Anisotropic Rabi model with a Kerr term: second level of a sector

A doublet (σz = ±1, σ₊ = σ₋† = |↑⟩⟨↓|) couples to an untruncated oscillator a. In units of a's quantum,
H = a†a + 2.5σz + 0.5a†²a² + 0.8(aσ₊ + a†σ₋) + 0.2(a†σ₊ + aσ₋).
Enclose the second-lowest eigenvalue E among the states that H connects to |0,↑⟩ (no quanta).

Bounds are rounded outwards (lower ones down, upper ones up). Gaps and percentage errors come from the printed numbers.

aσ₋ annihilates |0,↑⟩, and a†σ₋ and a†σ₊ alternately generate |0,↑⟩, |1,↓⟩, |2,↑⟩, |3,↓⟩, |4,↑⟩, …. In this chain d(n) = ⟨n|H|n⟩ and β(n) = ⟨n−1|H|n⟩², counting sites from 0.
|2j,↑⟩: d(2j) = 2j + 2.5 + 0.5(2j)(2j−1) = 2j² + j + 2.5, β(2j) = 0.04(2j).
|2j+1,↓⟩: d(2j+1) = (2j+1) − 2.5 + 0.5(2j+1)(2j) = 2j² + 3j − 1.5, β(2j+1) = 0.64(2j+1).
Thus d = 2.5, −1.5, 5.5, 3.5, 12.5, 12.5, 23.5, 25.5, … and β = 0, 0.64, 0.08, 1.92, 0.16, 3.2, 0.24, 4.48, ….

For any weight q > 0, a link can lower the energy by at most qψ(n)² + (β/q)ψ(n−1)², by a completed square. So H ≥ diag R, with R(n) = d(n) − q(n) − β(n+1)/q(n+1) and q(0) = 0. For the tail, q(2j) = 1.6(2j) and q(2j+1) = 0.25(2j+1) give
R(2j) = 2j² + j + 2.5 − 1.6(2j) − 2.56 = 2j² − 2.2j − 0.06,
R(2j+1) = 2j² + 3j − 1.5 − 0.25(2j+1) − 0.025 = 2j² + 2.5j − 1.775.
Beyond site 4, R(n) ≥ R(5) = 11.225 ≥ x = 2.647, so there the pivots of H − x, eliminated inwards by p(n) = d(n) − x − β(n+1)/p(n+1), are at least q(n). From q(5) = 1.25, rounding down:
p(4): 9.853 − 3.2/1.25 → 7.293
p(3): 0.853 − 0.16/7.293 → 0.831
p(2): 2.853 − 1.92/0.831 → 0.542
p(1): −4.147 − 0.08/0.542 → −4.295
p(0): −0.147 + 0.64/4.295 → 0.002
With one negative pivot, Sylvester's law of inertia allows at most one level below x, so E ≥ 2.647.

Cutting the chain after site 4 can only raise each level (Ritz). At x = 2.651, rounding up:
p(4): 9.849 → 9.849
p(3): 0.849 − 0.16/9.849 → 0.833
p(2): 2.849 − 1.92/0.833 → 0.545
p(1): −4.151 − 0.08/0.545 → −4.297
p(0): −0.151 + 0.64/4.297 → −0.002
Two are negative, so E < 2.651.

Likewise, with more digits and enough sites to converge, for levels 1 to 3:
level | uncoupled | lower | upper
1 | −1.5 | −1.6655 | −1.6654
2 | 2.5 | 2.6490 | 2.6491
3 | 3.5 | 2.7856 | 2.7857
Levels 2 and 3 stay at least 0.136 apart.

Levels 1 to 3 have the mean spacing D ≈ 2.23. Each row is a separate certificate, whose pivots keep more digits than the worked ones.
last site kept | lower (pivots) | upper (chain cut there) | gap/D | time
1 | −0.26 (tail) | 2.66 | 1.3 | 3 ms
2 | 2.6449 | 2.6531 | 0.0037 | 4 ms
3 | 2.64881 | 2.64939 | 2.6e-4 | 3 ms
4 | 2.64889 | 2.64904 | 6.7e-5 | 4 ms
5 | 2.649022351 | 2.649022387 | 1.6e-8 | 4 ms
(tail): set by the least R further out.

The uncertified eigenvector's largest weights are 93.5% on |0,↑⟩, 3.2% on |1,↓⟩ and 2.4% on |3,↓⟩, with ⟨a†a⟩ ≈ 0.121 and ⟨σz⟩ ≈ 0.888. Second-order perturbation theory about site 0 gives 2.5 + 0.64/4 ≈ 2.6600, which is too high by 0.49% of D. Fourth order adds (0.64/(−4)²)(0.64/(−4) − 0.08/3) ≈ −0.0075, and the sum, 2.6525, is too high by 0.16% of D.